Lehmann's bounds on four ³Σ⁺ levels of BHe₂⁷⁺ (line, R = 1.5 bohr)

Two electrons move in the continuum around fixed nuclei: B, He(1) and He(2) lie on a line in that order, with spacing R, where R = 1.5. In atomic units Ĥ = h₁ + h₂ + 1/r₁₂, with h = −∇²/2 − 5/r_B − 2/r_He(1) − 2/r_He(2). Energies omit the nuclear repulsion, 4/1.5 + 10/1.5 + 10/3 ≈ 12.667. The point group is C∞v, of whose rotations about the z axis only multiples of 45° are used to sort the states. In the sector ³Σ⁺ (totally symmetric), the levels are E₀ ≤ E₁ ≤ …, with each multiplet counted once. Enclose the lowest few together.

Energy bounds are rounded outwards (lower ones and ρ down, upper ones up), and certified gaps are rounded up. Heights above E₀ and their percentages come from the printed bounds.

The states of h below −1.7 are counted by the eigenvalues above 1 of its Birman–Schwinger kernel. Expanding that in 1950 Sturmians, with a bound on the rest, shows that eigenvalue number 34 is at most 0.989, so there are only 33: 11×σ + 7×π + 3×δ + φ. Gaussian orbitals |i⟩ approximate those, and 5×σ + 2×π more allow for correlation. Bounds on their residuals prove h ≥ Σ eᵢ|i⟩⟨i| − 1.7(1 − P), where P projects on all 42. These are the main ones used below, with their radius about the centre of charge, their mean inverse distance from each kind of centre (which shows where they sit) and their e:

orbital | √⟨r²⟩ | ⟨1/r_B⟩ | ⟨1/r_He(1)⟩ | ⟨1/r_He(2)⟩ | e
1σ | 1.05 | 5.01 | 0.67 | 0.33 | −14.541
2σ | 0.852 | 0.86 | 1.98 | 0.61 | −6.755
3σ | 1.71 | 0.67 | 0.85 | 1.55 | −5.187
4σ | 1.8 | 1.31 | 0.50 | 0.29 | −4.642
5σ | 1.6 | 0.90 | 1.22 | 1.11 | −4.375
6σ | 1.9 | 0.58 | 0.71 | 0.57 | −3.248
7σ | 2.6 | 0.46 | 0.54 | 0.55 | −2.573
8σ | 3.0 | 0.63 | 0.35 | 0.24 | −2.462

Without repulsion a configuration has its bare energy, the sum of its e. A state with an electron outside P is only known to lie above −14.541 − 1.7 = −16.241, a ceiling on every bound from these orbitals. Bazley's projection restores part of the repulsion: by Cauchy–Schwarz, 1/r₁₂ is at least the operator that is (Q r₁₂ Q)⁻¹ on a set Q of configurations and 0 elsewhere, so that replacement lowers every level.

Alone in Q, a configuration is lifted by 1/⟨r₁₂⟩, which is less than its true ⟨1/r₁₂⟩, while the others stay at their bare energies. The lowest few are:

sector | configuration | bare | ⟨r₁₂⟩ | bare + 1/⟨r₁₂⟩ | ⟨1/r₁₂⟩
³Σ⁺ | 1σ 2σ | −14.541 − 6.755 = −21.296 | 1.460 | −20.61 | 0.791
³Σ⁺ | 1σ 3σ | −14.541 − 5.187 = −19.728 | 2.325 | −19.30 | 0.591
³Σ⁺ | 1σ 4σ | −14.541 − 4.642 = −19.183 | 1.146 | −18.31 | 1.04
³Σ⁺ | 1σ 5σ | −14.541 − 4.375 = −18.916 | 1.881 | −18.38 | 0.786
³Σ⁺ | 1σ 6σ | −14.541 − 3.248 = −17.789 | 2.212 | −17.34 | 0.539
³Σ⁺ | 1σ 7σ | −14.541 − 2.573 = −17.114 | 2.807 | −16.76 | 0.460
³Σ⁺ | 1σ 8σ | −14.541 − 2.462 = −17.003 | 2.334 | −16.57 | 0.548

That projection supplies a ρ ≤ Eₙ. Take the lowest n Ritz functions ψ of K correlated Gaussians, with upper bounds λ and residuals r = (Ĥ − λ)ψ. If their matrix of (Ĥ − x)(Ĥ − ρ) has k negative eigenvalues, then at least k levels lie between x and ρ, so Eₙ₋ₖ > x. That is Lehmann's bound. Even with half its kinetic energy, h is certified to stay above −32. So with T the electrons' kinetic energy and any s > 0, Ĥ + c ≥ (T + s)/2 for c = 64 + s/2. Dividing the product by Ĥ + c gives a weighted bound, in which (ρ + c)μ takes the place of ‖r‖² when x is near λ, for a certified μ ≥ 2⟨r|(T + s)⁻¹|r⟩. For comparison, "one by one" estimates the gap from applying that to single functions from the top down, each taking as its ρ the better of the result for the level above and Bazley's bound on it.

³Σ⁺ has 16·15/2 (σ⊗σ) + 9·8/2 (π⊗π) + 3·2/2 (δ⊗δ) = 159 configurations. With Q made from the lowest orbitals:

orbitals | size of Q | E₀ ≥ | E₁ ≥ | E₂ ≥ | E₃ ≥ | E₄ ≥
2 | 1 | −20.611 | −19.728 | −19.183 | −18.916 | −17.789
3 | 3 | −20.589 | −19.265 | −19.183 | −18.916 | −17.789
7 | 10 | −20.575 | −19.233 | −18.338 | −18.170 | −17.789
12 | 16 | −20.569 | −19.229 | −18.335 | −18.169 | −17.322
18 | 34 | −20.567 | −19.227 | −18.316 | −18.157 | −17.319
33 | 79 | −20.564 | −19.225 | −18.307 | −18.125 | −17.303
37 | 109 | −20.557 | −19.222 | −18.280 | −18.114 | −17.295
42 | 159 | −20.550 | −19.215 | −18.257 | −18.059 | −17.282

Take n = 4, ρ = −17.282, s = 20 and c = 74. In brackets is each Ritz value's gap to its weighted lower bound, with both rounded outwards:

K | λ₀ | λ₁ | λ₂ | λ₃ | seconds
8 | −19.898 (no bound) | −18.516 (no bound) | −17.714 (no bound) | −17.194 (no bound) | 0.4
16 | −20.349 (20.810) | −18.968 (11.121) | −18.064 (8.617) | −17.723 (6.976) | 0.8
32 | −20.472 (4.709) | −19.100 (2.952) | −18.164 (3.377) | −17.929 (3.363) | 1.7
64 | −20.502 (0.113) | −19.134 (0.291) | −18.196 (0.866) | −17.981 (0.716) | 4.6
128 | −20.505 (0.013) | −19.138 (0.036) | −18.200 (0.056) | −17.988 (0.151) | 13
256 | −20.5053 (0.0019) | −19.1391 (0.0043) | −18.2010 (0.0061) | −17.989 (0.016) | 37

At K = 256, the certified gaps compare with the estimates from the matrix's diagonal alone:

level | ‖r‖²/(ρ − λ) | unweighted gap | μ(ρ + c)/(ρ − λ) | weighted gap | one by one
E₀ | 5.73/3.2233 ≈ 1.8 | 6.9 | 0.000104·56.718/3.2233 ≈ 0.0018 | 0.0019 | 0.0042
E₁ | 5.57/1.8571 ≈ 3.0 | 6.0 | 0.000135·56.718/1.8571 ≈ 0.0041 | 0.0043 | 0.0083
E₂ | 6.38/0.9190 ≈ 6.9 | 4.2 | 9.72×10⁻⁵·56.718/0.9190 ≈ 0.0060 | 0.0061 | 0.028
E₃ | 6.58/0.707 ≈ 9.3 | 4.1 | 0.000191·56.718/0.707 ≈ 0.015 | 0.016 | 0.015

Unweighted, λ − ‖r‖²/(ρ − λ) is lower for the top function (about −27.29) than for the first (−22.31), and counting down from ρ gives the lowest bound to E₀.

level | leading configurations (uncertified) | best enclosure | height above E₀
E₀ | 1σ 2σ 98% | [−20.5072, −20.5053] | —
E₁ | 1σ 3σ 91%, 1σ 5σ 7% | [−19.1434, −19.1391] | [1.3619, 1.3681] (±0.23%)
E₂ | 1σ 4σ 76%, 1σ 5σ 20% | [−18.2071, −18.2010] | [2.2982, 2.3062] (±0.17%)
E₃ | 1σ 5σ 70%, 1σ 4σ 21% | [−18.005, −17.989] | [2.5003, 2.5182] (±0.36%)